A stack of four layers of electrons and holes

Fermions with the Coulomb interaction fill parallel planes, each with density 1/(πr_s²) and a neutralizing background in that plane, with no tunnelling. In Hartree units, we bound the ground-state energy per particle, ε, for d = 20, 50 and 80.

Layer | Height z | Charge | r_s | Flavours | Principal masses
1 | 0 | −1 | 50 | 1 | 1, 5
2 | d | 1 | 30 | 2 | 2, 8
3 | 2d | 1 | 30 | 2 | 2, 10
4 | 4d | 1 | 40 | 6 | 2

Bounds on ε are rounded outwards (lower ones down, upper ones up). Gaps and the trial's gain come from the printed numbers.

A layer with ν flavours has kinetic energy at least t = 1/(ν m r_s²), and its Fermi sea has the exchange energy −8/(3π√ν r_s), with m the masses' geometric mean and exchange reduced by the ellipse. From above, each layer is independently a sea, a polarized sea or a crystal (a polarized determinant of Gaussians on a triangular lattice). Let x be its share of the particles.

Layer | Share x | t | Exchange | Best state | Kinetic | Potential
1 | 144/1169 | 0.000179 | −0.0163 | crystal | 0.00108 | −0.02119
2 | 400/1169 | 0.000139 | −0.0194 | crystal | 0.00156 | −0.03532
3 | 400/1169 | 0.000124 | −0.0192 | crystal | 0.00150 | −0.03532
4 | 225/1169 | 0.0000521 | −0.00866 | crystal | 0.00141 | −0.02649
So Σxt = 0.00012 and ε ≤ −0.0304.

From below (Onsager, Lieb–Narnhofer), smear each charge of layer i, and its background, over a ball of radius Rᵢ, and let zᵢⱼ be the layers' distances. By Newton's theorem that can only lower repulsion, and leaves attraction alone if Rᵢ + Rⱼ ≤ zᵢⱼ. The smeared energy is positive, once the self-energies 3x/(5R) are added. A sheet's potential is −2πn|z|, so unsmearing the backgrounds costs xᵢ⟨|zᵢⱼ + h − h′| − zᵢⱼ⟩/r_s,j² for each ordered pair of layers, h and h′ being heights in their balls. Within a layer that's 18xR/(35r_s²). For hollow shells 3/5 and 18/35 become 1/2 and 2/3.

d = 20 | 1 | 2 | 3 | 4
R | 7.9 | 12.1 | 27 | 38.5
R/r_s | 0.16 | 0.40 | 0.90 | 0.96
self-energy | 0.00936 | 0.01697 | 0.00760 | 0.00300
own background | 0.00020 | 0.00237 | 0.00528 | 0.00238
Opposite charges about touch for 1–2 (7.9 + 12.1 ≤ 20). The overlap 2–3 (12.1 + 27 > 20) costs 0.00044 and 3–4 (27 + 38.5 > 40) costs 0.00012. So ε ≥ 0.00012 − 0.03693 − 0.01023 − 0.00056, which certifies −0.0476.

d = 50 | 1 | 2 | 3 | 4
R | 24 | 26 | 32 | 43
R/r_s | 0.48 | 0.87 | 1.1 | 1.1
self-energy | 0.00308 | 0.00790 | 0.00642 | 0.00269
own background | 0.00061 | 0.00508 | 0.00626 | 0.00266
Opposite charges about touch for 1–2 (24 + 26 ≤ 50). The overlap 2–3 costs less than 0.00001. So ε ≥ 0.00012 − 0.02009 − 0.01461 − 0.00001, which certifies −0.0346.

d = 80 | 1 | 2 | 3 | 4
R | 48 | 32 | 32 | 43
R/r_s | 0.96 | 1.1 | 1.1 | 1.1
self-energy | 0.00154 | 0.00642 | 0.00642 | 0.00269
own background | 0.00122 | 0.00626 | 0.00626 | 0.00266
Opposite charges about touch for 1–2 (48 + 32 ≤ 80). No two layers' balls overlap. So ε ≥ 0.00012 − 0.01707 − 0.01640, which certifies −0.0334.

ε ≥ | d = 20 | d = 50 | d = 80
equal shells | −0.0561 (R = 10) | −0.0354 (R = 25) | −0.0351 (R = 28)
unequal shells | −0.0449 | −0.0351 | −0.0347
unequal balls | −0.0476 | −0.0346 | −0.0334
best gap/0.0305, the trial's gain over Σxt | 48% | 14% | 9.8%